A moment hierarchy for spins 1 on a 19-site fragment of the honeycomb lattice

All 19 sites have spin s = 1. H = Σ J Sᵢ·Sⱼ over 21 bonds:
J = 1 on 1–2, 2–4, 3–4, 3–6, 4–7, 5–6, 5–9, 6–10, 7–11, 8–9, 8–12, 9–13, 10–11, 10–14, 11–15, 13–14, 14–16, 15–17, 16–17, 17–18, 18–19
It has 1.2×10⁹ states and 6 site symmetries. Enclose its ground-state energy E₀.

Bounds are rounded outwards (lower ones down, upper ones up). Gaps and percentages come from the printed bounds.

Luttinger–Tisza. As a matrix, J + diag(μ) ⪰ 0 for μ = 1 on {1,12,19}, 2 on {2,3,5,7,8,13,15,16,18} and 3 on {4,6,9,10,11,14,17}. Then H + ½Σ μSᵢ² is a sum of squares, and E₀ ≥ −½Σ μ s(s+1) = −½(3×1×2 + 9×2×2 + 7×3×2) ≥ −42.000. With s² instead, unentangled states have ⟨H⟩ ≥ −21.000.

Or split H into solvable pieces and their symmetry images, and add up the minima. S(A) sums the spins on the sites A:
  S₆·S(3,5,10) ≥ −1×(3 + 1) = −4; likewise S₁₁·S(7,10,15) and S₁₄·S(10,13,16)
  S₂·S(1,4) ≥ −1×(2 + 1) = −3; likewise S₈·S(9,12) and S₁₈·S(17,19)
  S₄·S(3,7) ≥ −1×(2 + 1) = −3; likewise S₉·S(5,13) and S₁₇·S(15,16)
So E₀ ≥ −3×4 − 3×3 − 3×3 = −30. Luttinger–Tisza's optimum would make S₆·S(3,5,10) ≈ −6.0, below its minimum.

Singlets on 1–2, 4–7, 5–9, 6–10, 8–12, 11–15, 13–14, 16–17, 18–19 give E₀ ≤ −9×2 = −18.

Matrix-product states of spin 1 keeping 10, 30, 100 and 300 multiplets (9 s) certify E₀ ≤ −27.567, −27.662, −27.667 and −27.667. From below, minimize ⟨H⟩ over moments that obey ⟨O†O⟩ ≥ 0 for O in a growing span of operators, and two commutator conditions that any ground state meets. Quadratics are Sᵢ·Sⱼ, Sᵢ×Sⱼ and the symmetric traceless tensors SᵢᵃSⱼᵇ (also with i = j). Gaps are relative to the best trial energy, −27.667:
  the identity and the 19 spins, which is Luttinger–Tisza with the best μ (37 moments, <0.1 s): E₀ ≥ −42.000, gap 52%
  + quadratics on the 21 bonds (247 moments, 0.1 s): E₀ ≥ −28.690, gap 3.7%
  + quadratics on 51 pairs within distance 2 (750 moments, 0.5 s): E₀ ≥ −28.150, gap 1.7%
  + quadratics on 84 pairs within distance 3 (1433 moments, 2 s): E₀ ≥ −28.079, gap 1.5%
  + ⟨[H, Sᵢ·Sⱼ×Sₖ]⟩ = 0 on connected sites (1433 moments, 2 s): E₀ ≥ −28.065, gap 1.4%
  + ⟨[O†, [H, O]]⟩ ≥ 0 on bonds (1433 moments, 2 s): E₀ ≥ −28.064, gap 1.4%
  + Sᵢ(Sⱼ·Sₖ) and Sᵢ·Sⱼ×Sₖ on connected sites (3053 moments, 11 s): E₀ ≥ −27.803, gap 0.49%
So −1.4634 ≤ E₀/19 ≤ −1.4561. Entanglement gains at least −21 + 27.667 = 6.667, and the enclosure's width, 0.136, is 2.0% of that.

The quadratics gain 13.921 in reaching −28.079. That bound falls to −28.967 (6% of the gain lost) without Sᵢ·Sⱼ, falls to −33.341 (38% of the gain lost) without Sᵢ×Sⱼ and falls to −28.082 (under 1% of the gain lost) without the tensors.

Uncertified mean ⟨Sᵢ·Sⱼ⟩ in the last relaxation (trial state in brackets), for 48 of the 171 pairs:
  distance 1: −1.752 (−1.739) on 3 pairs like 1–2, −1.078 (−1.089) on 3 pairs like 2–4, −1.327 (−1.316) on 6 pairs like 3–4, −1.295 (−1.287) on 6 pairs like 3–6, −1.194 (−1.189) on 3 pairs like 6–10
  distance 2: 0.859 (0.866) on 3 pairs like 1–4, 0.732 (0.741) on 6 pairs like 2–3
  distance 3: −0.832 (−0.838) on 6 pairs like 1–3
  distance 4: 0.610 (0.616) on 6 pairs like 1–6
  distance 5: −0.598 (−0.601) on 6 pairs like 1–5
The pieces' gap of 8.4% arises as the trial state's unrounded correlations give S₆·S(3,5,10) ≈ −3.76 against −4, S₂·S(1,4) ≈ −2.83 against −3 and S₄·S(3,7) ≈ −2.63 against −3.

With ⟨H⟩ at most the trial energy, quadratics and commutators certify that in any ground state ⟨Sᵢ·Sⱼ⟩, averaged over the 3 pairs like 2–4, is in [−1.283, −0.778], out of [−2, 1]. Likewise 0.2 ≤ S(S+1) ≤ 10.7, so the total spin is between 1 and 2. As no loop is frustrated, Lieb–Mattis does better, and gives exactly 1.